Spectral gap of a quantum tree with 13 vertices and twelve wires

The wires are AB, EF, EH, IJ, IM of length 1; AD, BK, HI of length 2; BE, EG, HL of length 3; AC of length 4. The Hamiltonian is −d²/dx², with ψ continuous and outgoing slopes that add up to zero at each vertex, so λ₁ = 0. Bound the gap λ₂. How far does it rise when two vertices are merged?

Bounds are rounded outwards (lower ones down, upper ones up). Percentages and ratios come from the printed bounds.

Cutting any wire disconnects the graph, so rearrangement compares it only with an interval of the same length 24 (Nicaise): λ₂ ≥ π²/576 ≥ 0.0171.

From above, take ψ linear on each wire, with A = 8, B = 6, C = 12, D = 9, E = −4, F = −4, G = −5, H = −7, I = −9, J = −9, K = 6, L = −8, M = −9.

wire | ℓ | ∫ψ′² | ∫ψ | ∫ψ²
AB | 1 | 4 | 7 | 148/3
AC | 4 | 4 | 40 | 1216/3
AD | 2 | 1/2 | 17 | 434/3
BE | 3 | 100/3 | 3 | 28
BK | 2 | 0 | 12 | 72
EF | 1 | 0 | −4 | 16
EG | 3 | 1/3 | −27/2 | 61
EH | 1 | 9 | −11/2 | 31
HI | 2 | 2 | −16 | 386/3
HL | 3 | 1/3 | −45/2 | 169
IJ | 1 | 0 | −9 | 81
IM | 1 | 0 | −9 | 81
all | 24 | 107/2 | −1/2 | 1267

With its mean removed, λ₂ ≤ (107/2)/(1267 − (−1/2)²/24) = 5136/121631 ≤ 0.04223.

On all such functions, ∫ψ′² − 0.039∫ψ² has the diagonal (1.659, 1.755, 0.198, 0.474, 2.563, 0.987, 0.2943, 1.755, 2.448, 0.987, 0.474, 0.2943, 0.987) and the off-diagonals −1.0065 for ℓ = 1, −0.513 for ℓ = 2, −0.3528 for ℓ = 3 and −0.276 for ℓ = 4. Of its pivots 1.66, 1.14, 0.128, 0.097, 2.20, 0.527, 0.189, 0.412, 1.81, 0.427, −2.79, 0.167, 0.037, one is negative, so these functions' gap exceeds 0.039. The rest of a general ψ vanishes at the vertices, adds its energy without a cross term, and costs at least π²/16. By Cauchy–Schwarz, 1/λ₂ ≤ 1/0.039 + 16/π², so λ₂ ≥ 0.03668. Dividing the wires into equal elements, the same two arguments give:

length | nodes | lower | upper | width/upper | time
1 | 25 | 0.04027 | 0.04044 | 0.42% | 2 ms
1/2 | 49 | 0.040296 | 0.040338 | 0.10% | 2 ms
1/4 | 97 | 0.040302 | 0.040313 | 0.027% | 8 ms
1/8 | 193 | 0.0403036 | 0.0403063 | 0.0067% | 20 ms

On a wire of length ℓ, a solution of energy k² is fixed by its end values, which allows an exact count. The number of levels below k² is Σ⌊kℓ/π⌋ plus the number of negative Gaussian pivots of the vertex matrix with diagonal Σ cot kℓ and off-diagonals −1/sin kℓ.

Here every kℓ is below π, so only the pivots count.

k | pivots, A to M | count
0.20075 | 8.23, 5.67, 0.604, 0.401, 10.6, 2.54, 0.884, 1.14, 6.46, 1.02, −108, 0.774, 0.00029 | 1
0.20076 | 8.23, 5.67, 0.604, 0.401, 10.6, 2.54, 0.884, 1.14, 6.45, 1.02, −109, 0.774, −4.1×10⁻⁵ | 2

The count alone gives 0.0403005 ≤ λ₂ ≤ 0.0403046, and its lower bound is 2.4 times the first one. The elements' best lower bound is sharper, so in all 0.0403036 ≤ λ₂ ≤ 0.0403046.

Merging is one constraint, so the new gap lies between λ₂ and λ₃. The same count gives λ₃ ≤ 0.1543, and is repeated for eight of the 78 pairs, starting where the trial ψ differs most.

merged | trial ψ at its vertices | new λ₂ ≥ | new λ₂ ≤ | change of midpoint
C with I | 12, −9 | 0.10277 | 0.10278 | +155%
C with G | 12, −5 | 0.066773 | 0.066774 | +66%
J with K | −9, 6 | 0.066557 | 0.066558 | +65%
A with F | 8, −4 | 0.086498 | 0.086499 | +115%
E with M | −4, −9 | 0.043935 | 0.043936 | +9.0%
C with D | 12, 9 | 0.041239 | 0.041240 | +2.3%
A with D | 8, 9 | 0.040485 | 0.040486 | +0.45%
J with M | −9, −9 | 0.040304 | 0.040305 | unresolved

Among these, the largest rise is 155%, for C with I.